Rotational levels of ¹²⁰Sn⁸⁰Se up to J = 80

For the ¹Σ⁺ state of ¹²⁰Sn⁸⁰Se, let ρ = r/(2.343 Å) > 0 be the scaled bond length and z = 1 − 1/ρ. At rotational quantum number J, in cm⁻¹,

H_J = 0.06404(−d²/dρ² + J(J + 1)/ρ²) + V, V = 422900z² − 500000z³ − 654000z⁴ − 1138000z⁵ + 30000000z⁶.

The constant B = 0.06404 belongs to the reduced mass 47.954 u. V was fitted to CCSD(T)/def2-TZVPP energies from 2.13 to 2.66 Å (rms error 2 cm⁻¹ about its unrounded minimum) and made to keep a single well outside that range; the rounded numbers define H_J.

Bound the lowest eigenvalue E(J) for J ≤ 80, and the rotational constant B₀ = 0.06404⟨1/ρ²⟩ of the J = 0 state. All claims are about this model, not about experiment.

Bounds, including the coefficients of linear ones, the range of B₀'s percentage change and any figure marked "at least", are rounded outwards (lower ones down, upper ones up). Gaps and percentages come from the printed numbers.

By Sturm's theorem V ≥ 335900(z − 0.00013)² − 0.03 for all z < 1. The right side is Kratzer's potential, 335900/ρ² − 671712.7/ρ + 335812.6. Its 1/ρ² term joins the centrifugal one, leaving a Coulomb problem at any J. With g = 335900/0.06404 = 5245159.28 and n = ½ + √(g + (J + ½)²),

E(J) ≥ 335900·0.99987²·(1 − g/n²) − 0.03.

At J = 0, n = 2290.731326 and E ≥ 146.5; at J = 80, n = 2292.145593 and E ≥ 560.6. The curve 336000(z − 0.0003)² − 1, also under V and with its own g = 5246720.80, gives a lower bound β on the next level when n is raised by 1.

Trial functions ρ^p exp(−bρ) have rational moments. For J = 0 take p = 2566.9 and b = 2565, so that (5133.8 − k)⟨zᵏ⁺¹⟩ = (3.8 − 2k)⟨zᵏ⟩ + k⟨zᵏ⁻¹⟩ and ⟨z⟩ = 0.000740, ⟨z²⟩ = 0.000195085, ⟨z³⟩ = 2.809×10⁻⁷, ⟨z⁴⟩ = 1.14×10⁻⁷, ⟨z⁵⟩ = 1.26×10⁻¹⁰ and ⟨z⁶⟩ = 1.11×10⁻¹⁰. The kinetic energy is 0.06404·2565²/5132.8 = 82.0865 and ⟨V⟩ = 82.5015 − 0.1404 − 0.0745 − 0.0001 + 0.0033. The sum ε, rounded up below, is an upper bound, and with the variance σ² Temple's lower bound is ε − σ²/(β − ε).

J | Kratzer's bound | p | b | ε | σ² | β | Temple's bound
0 | 146.5 | 2566.9 | 2565 | 164.377 | 11.2 | 438.3 | 164.335
20 | 173.4 | 2567.05 | 2565 | 191.237 | 11.2 | 465.2 | 191.196
40 | 251.4 | 2566.5 | 2564 | 269.242 | 11.2 | 543.1 | 269.200
60 | 380.5 | 2563.3 | 2560 | 398.334 | 11.3 | 672 | 398.291
80 | 560.6 | 2564.4 | 2560 | 578.418 | 11.2 | 851.7 | 578.376

At J = 80 the gap between the bounds, relative to the rotational energy 414.0, is 4.3% with Kratzer's curve (100 ms) and 0.010% with Temple's (50 ms, given β). Mixing in the powers ρ^(p−2) to ρ^(p+2) gives [578.406069, 578.406077], or 1.9×10⁻⁶% (4 ms, given β, p and b), and with ρ^(p−4) to ρ^(p+4) the gap is 2.4×10⁻⁷% (7 ms). Those nine functions give 164.364820 ≤ E(0) ≤ 164.364821, 191.225558 ≤ E(20) ≤ 191.225559, 269.230170 ≤ E(40) ≤ 269.230171, 398.321754 ≤ E(60) ≤ 398.321755 and 578.406075 ≤ E(80) ≤ 578.406076.

H_J is linear in λ = J(J + 1), so E is a minimum of linear functions and concave in λ. It lies above the chord from λ = 0 to 6480, and below the line given by the J = 0 trial function, whose ⟨1/ρ²⟩ is 5130²/(5133.8·5132.8). For all 81 values of J at once,

164.364 + 0.0638952λ ≤ E(J) ≤ 164.377 + 0.0639577λ.

At J = 40 (λ = 1640) this reads 269.152128 ≤ E ≤ 269.267628. The chord loses 0.078 there, against 18 for Kratzer's curve.

B₀ is the slope at λ = 0, so it lies between the slopes of the chords on either side. The operator is just as well defined for the unphysical λ = ±¼. Thirteen functions give E ≥ 164.34883075154 at λ = −¼, E ≤ 164.36482030709 at 0 and E ≥ 164.38080986141 at ¼, so 0.0639582172 ≤ B₀ ≤ 0.0639582222. Zero-point motion thus changes the rotational constant of ¹²⁰Sn⁸⁰Se by −0.1278% to −0.1276%. Dunham's first-order estimate, with ω = 2√(0.06404·422900) and a₁ = −500000/422900 − 2, is B + 3B²(1 + a₁)/ω = 0.063958423, too high by at least 2.0×10⁻⁷.

Concavity also makes the rigid rotor E(0) + B₀λ an upper bound. Its certified excess, beside the usual centrifugal estimate (0.06404²/422900)λ², is:

J | excess | estimate
20 | [0.0017122, 0.0017164] | 0.00171066
40 | [0.026125, 0.026136] | 0.0260827
60 | [0.130139, 0.130161] | 0.129905
80 | [0.407991, 0.408026] | 0.407207

At J = 80 the estimate is too low by at least 0.00078.

Gaps and ratios use the printed bounds unless stated. Intermediate decimals and uncertified values are each rounded from full precision.